Closed-form bounds for a 16-site piece of the square lattice in the Hubbard model

The sites, with one orbital each, lie on a square grid:

 1   2   3       4   5
 6   7   8   9  10  11
    12  13  14
    15  16

The 21 nearest-neighbour bonds are 1–2–3, 4–5, 6–7–8–9–10–11, 12–13–14, 15–16, 1–6, 2–7, 3–8, 4–10, 5–11, 7–12, 8–13, 9–14, 12–15 and 13–16. The Hamiltonian is H = −t Σ hᵢⱼ + U Σ nᵢ↑nᵢ↓, where hᵢⱼ = Σσ (c†ᵢσ cⱼσ + h.c.) hops along a bond. Here t = 1 and U = 12, so energies are in units of t.

We bracket E₀, the lowest energy of this finite lattice model with 16 electrons, from the bond graph and its spectrum. Working figures are rounded, while bounds come from interval arithmetic.

Bounds are rounded outwards (lower ones down, upper ones up), and working figures to the nearest. Gaps and percentages come from the printed bounds.

The graph is bipartite, with the eight sites 1, 3, 4, 7, 9, 11, 13 and 15 on one sublattice and eight on the other, so by Lieb's theorem the ground state has spin 0. Its adjacency matrix A has two zero eigenvalues, and the others are ±x, where y = x² solves y⁷ − 21y⁶ + 159y⁵ − 547y⁴ + 869y³ − 584y² + 154y − 12 = 0. So x = 2.981, 2.193, 1.979, 1.488, 0.823, 0.601 and 0.364. Dropping the repulsion gives E₀ ≥ −2Σx ≥ −20.859.

Langer and Mattis's bound splits H − 48 by spin, into two copies of Tσ + 3Σsᵢ(nᵢσ − ½), where Tσ is one spin's hopping and sᵢ = 2nᵢ,−σ − 1 = ±1 is conserved. With s the diagonal matrix of those signs, each is at least −½tr√(A² + 9 − 3(As + sA)). Changing sign on one sublattice reverses only the last term, so by concavity it can be dropped:
E₀ ≥ 48 − tr√(A² + 9) ≈ 48 − 2(4.229 + 3.716 + 3.594 + 3.349 + 3.111 + 3.060 + 3.022) − 2×3 = −6.162, and the certified bound is E₀ ≥ −6.162.

Counting closed walks avoids the eigenvalues. From tr A² = 42, Jensen's inequality gives E₀ ≥ 48 − 16√(21/8 + 9) ≥ −6.553. The graph has 21 bonds, 39 two-bond paths, 74 three-bond paths, 16 three-armed stars, six 4-cycles, 24 tailed 4-cycles and four 6-cycles, so tr A⁴ = 2×21 + 4×39 + 8×6 = 246 and tr A⁶ = 2×21 + 12×39 + 6×74 + 12×16 + 48×6 + 12×24 + 12×4 = 1770. The Gauss rule with these moments of y = x² has nodes at the roots of 181y² − 1499y + 1152, 0.857 and 7.425, with weights 11.693 and 4.307. It can only overestimate √(y + 9), whose fourth derivative is negative, so E₀ ≥ −6.167, which recovers 99% of the 0.391 that Jensen lost.

For upper bounds, let the two spins fill the negative levels of −A with opposite staggered potentials ±Δ. At Δ = 5.8, with ω = √(x² + Δ²), each eigenvalue ±x contributes −x²/ω to the hopping energy and Δ/ω to the total staggered moment.

x | eigenvalues | ω | x²/ω | Δ/ω
2.981 | 2 | 6.521 | 1.363 | 0.889
2.193 | 2 | 6.201 | 0.776 | 0.935
1.979 | 2 | 6.128 | 0.639 | 0.946
1.488 | 2 | 5.988 | 0.370 | 0.969
0.823 | 2 | 5.858 | 0.116 | 0.990
0.601 | 2 | 5.831 | 0.062 | 0.995
0.364 | 2 | 5.811 | 0.023 | 0.998
0.000 | 2 | 5.800 | 0.000 | 1.000

The hopping energy is −6.698, and the moment per site is m = 0.9653. Each site's double occupancy is (1 − mᵢ²)/4, and uneven moments only lower the total, so this spin-density wave's repulsion is at most 48(1 − m²) ≈ 3.273, and E₀ ≤ −3.424. A self-consistent unrestricted determinant reaches −3.429, with |n↑ − n↓| = 0.97 (1, 3, 4, 5, 6, 11, 14, 15, 16), 0.96 (2, 9, 10, 12) and 0.95 (7, 8, 13) on the sites in brackets.

A product of singlets puts the two-electron ground state on 1–6, 2–7, 3–8, 4–10, 5–11, 9–14, 12–15 and 13–16 (6 − √40 = −0.3246 each). The other 13 bonds average to zero, so E₀ ≤ −2.596.

With the unrestricted determinant, −6.162 ≤ E₀ ≤ −3.429, a gap of 80% of that state's binding energy from separate sites. Redoing the closed-form constructions at other U gives:

U | E₀ ≥ | ≤ spin-density wave | ≤ product of singlets | gap to the best of these
0.5 | −19.226 | −18.898 | −14.124 | 1.7%
1 | −17.811 | −16.975 | −12.492 | 4.9%
2 | −15.493 | −13.493 | −9.888 | 15%
4 | −12.182 | −8.924 | −6.627 | 37%
8 | −8.298 | −5.007 | −3.777 | 66%
16 | −4.853 | −2.592 | −1.969 | 87%